The order of the low levels of He₂H₃⁵⁺ (centred square, R = 1.5 bohr)

Two electrons move in the continuum around fixed nuclei: He(1), He(2), H(2) and H(3) go round a square, at a distance R from H(1) at its centre, where R = 1.5. In atomic units Ĥ = h₁ + h₂ + 1/r₁₂, with h = −∇²/2 − 1/r_H(1) − 2/r_He(1) − 2/r_He(2) − 1/r_H(2) − 1/r_H(3). Energies omit the nuclear repulsion, 2·1/1.5 + 2·2/1.5 + 1/2.1213 + 2·2/2.1213 + 4/2.1213 + 2·2/3 ≈ 9.576. The point group is C2v, with H(1) at (0, 0, 0.30), He(1) at (0, 1.06, −0.76) and H(2) at (0, −1.06, 1.36) and the others placed by symmetry. Levels are numbered 1¹A₁, 2¹A₁, … in each sector. How much of their order can be proved?

Bounds are rounded outwards (lower ones down, upper ones up). Gaps come from the printed numbers.

The states of h below −1.13 are counted by the eigenvalues above 1 of its Birman–Schwinger kernel. Expanding that in 1925 Sturmians, with a bound on the rest, shows that eigenvalue number 29 is at most 0.984, so there are only 28: 12×a₁ + 7×b₂ + 6×b₁ + 3×a₂. Gaussian orbitals |i⟩ approximate those, and 4×a₁ + 3×b₂ + a₂ + b₁ more allow for correlation. Bounds on their residuals prove h ≥ Σ eᵢ|i⟩⟨i| − 1.13(1 − P), where P projects on all 37. These are the main ones used below, with their radius about the centre of charge, their mean inverse distance from each kind of centre (which shows where they sit) and their e:

orbital | √⟨r²⟩ | ⟨1/r_H(1)⟩ | ⟨1/r_He(1)⟩ | ⟨1/r_H(2)⟩ | e
1a₁ | 1.25 | 0.98 | 1.09 | 0.48 | −4.790
1b₂ | 1.47 | 0.69 | 1.31 | 0.43 | −4.259
2a₁ | 1.45 | 1.11 | 0.73 | 0.71 | −3.650
2b₂ | 1.89 | 0.67 | 0.53 | 0.87 | −2.821
1b₁ | 1.7 | 0.71 | 0.59 | 0.46 | −2.809
3a₁ | 1.9 | 0.88 | 0.62 | 0.65 | −2.738
4a₁ | 2.1 | 0.55 | 0.62 | 0.45 | −2.389

Without repulsion a configuration has its bare energy, the sum of its e. A state with an electron outside P is only known to lie above −4.790 − 1.13 = −5.920, a ceiling on every bound from these orbitals. Bazley's projection restores part of the repulsion: by Cauchy–Schwarz, 1/r₁₂ is at least the operator that is (Q r₁₂ Q)⁻¹ on a set Q of configurations and 0 elsewhere, so that replacement lowers every level. Here Q holds all 1369 products, and the true Ĥ in the same space gives upper bounds (52 s). Each gap is relative to the level's distance below the one-electron ion at −4.786.

level | leading configuration (uncertified) | its bare energy | lower | upper | gap
1¹A₁ | (1a₁)² 93% | −4.790 − 4.790 = −9.580 | −8.841 | −8.806 | 0.87%
1³B₂ | 1a₁ 1b₂ 99% | −4.790 − 4.259 = −9.049 | −8.531 | −8.514 | 0.46%
1¹B₂ | 1a₁ 1b₂ 90% | −4.790 − 4.259 = −9.049 | −8.090 | −8.022 | 2.1%
1³A₁ | 1a₁ 2a₁ 98% | −4.790 − 3.650 = −8.440 | −7.905 | −7.890 | 0.48%
2¹A₁ | 1a₁ 2a₁ 57% | −4.790 − 3.650 = −8.440 | −7.873 | −7.842 | 1.0%
3¹A₁ | (1b₂)² 50% | −4.259 − 4.259 = −8.518 | −7.578 | −7.497 | 3.0%
2³B₂ | 1b₂ 2a₁ 96% | −4.259 − 3.650 = −7.909 | −7.403 | −7.387 | 0.62%
2¹B₂ | 1b₂ 2a₁ 59% | −4.259 − 3.650 = −7.909 | −7.326 | −7.298 | 1.1%
3³B₂ | 1a₁ 2b₂ 96% | −4.790 − 2.821 = −7.611 | −7.132 | −7.113 | 0.82%
1³B₁ | 1a₁ 1b₁ 98% | −4.790 − 2.809 = −7.599 | −7.074 | −7.052 | 0.97%
2³A₁ | 1a₁ 3a₁ 96% | −4.790 − 2.738 = −7.528 | −7.024 | −6.997 | 1.2%
3¹B₂ | 1a₁ 2b₂ 63% | −4.790 − 2.821 = −7.611 | −7.024 | −6.962 | 2.8%
1¹B₁ | 1a₁ 1b₁ 95% | −4.790 − 2.809 = −7.599 | −7.000 | −6.956 | 2.0%
4¹A₁ | 1a₁ 3a₁ 82% | −4.790 − 2.738 = −7.528 | −6.911 | −6.836 | 3.7%
3³A₁ | 1a₁ 4a₁ 73% | −4.790 − 2.389 = −7.179 | −6.685 | −6.668 | 0.90%

The same calculation puts every other level at −6.654 or above, so exactly 8·1 + 7·3 = 29 states lie lower, counting each level's spin and spatial degeneracy. The proved order is 1¹A₁ < 1³B₂ < 1¹B₂ < 1³A₁ < 2¹A₁ < 3¹A₁ < 2³B₂ < 2¹B₂ < 3³B₂ < 1³B₁ < {2³A₁, 3¹B₂, 1¹B₁} < 4¹A₁ < 3³A₁, with overlapping enclosures in braces.

Separate Temple–Lehmann bounds with correlated Gaussians narrow 1¹A₁ to [−8.809749, −8.809647], 1³B₂ to [−8.5155754, −8.5155331], 1¹B₂ to [−8.029201, −8.029009], 2¹A₁ to [−7.8484, −7.8455] and 3¹A₁ to [−7.5114, −7.5062].

Where one configuration makes up at least half of both a triplet and a singlet of the same symmetry, the best of these enclosures test Hund's rule. The means are those of the pure configuration in each spin:

configuration | levels | ⟨r₁₂⟩ | ⟨1/r₁₂⟩ | singlet − triplet | lower level
1a₁ 1b₂ | 1³B₂, 1¹B₂ | 2.07, 1.16 | 0.537, 1.17 | [0.4863321, 0.4865664] | triplet
1a₁ 2a₁ | 1³A₁, 2¹A₁ | 2.02, 1.64 | 0.564, 0.832 | [0.0416, 0.0595] | triplet
1b₂ 2a₁ | 2³B₂, 2¹B₂ | 2.11, 1.92 | 0.535, 0.733 | [0.061, 0.105] | triplet
1a₁ 2b₂ | 3³B₂, 3¹B₂ | 2.29, 2.24 | 0.503, 0.573 | [0.089, 0.170] | triplet
1a₁ 1b₁ | 1³B₁, 1¹B₁ | 2.04, 1.81 | 0.565, 0.700 | [0.052, 0.118] | triplet
1a₁ 3a₁ | 2³A₁, 4¹A₁ | 2.16, 2.06 | 0.546, 0.719 | [0.086, 0.188] | triplet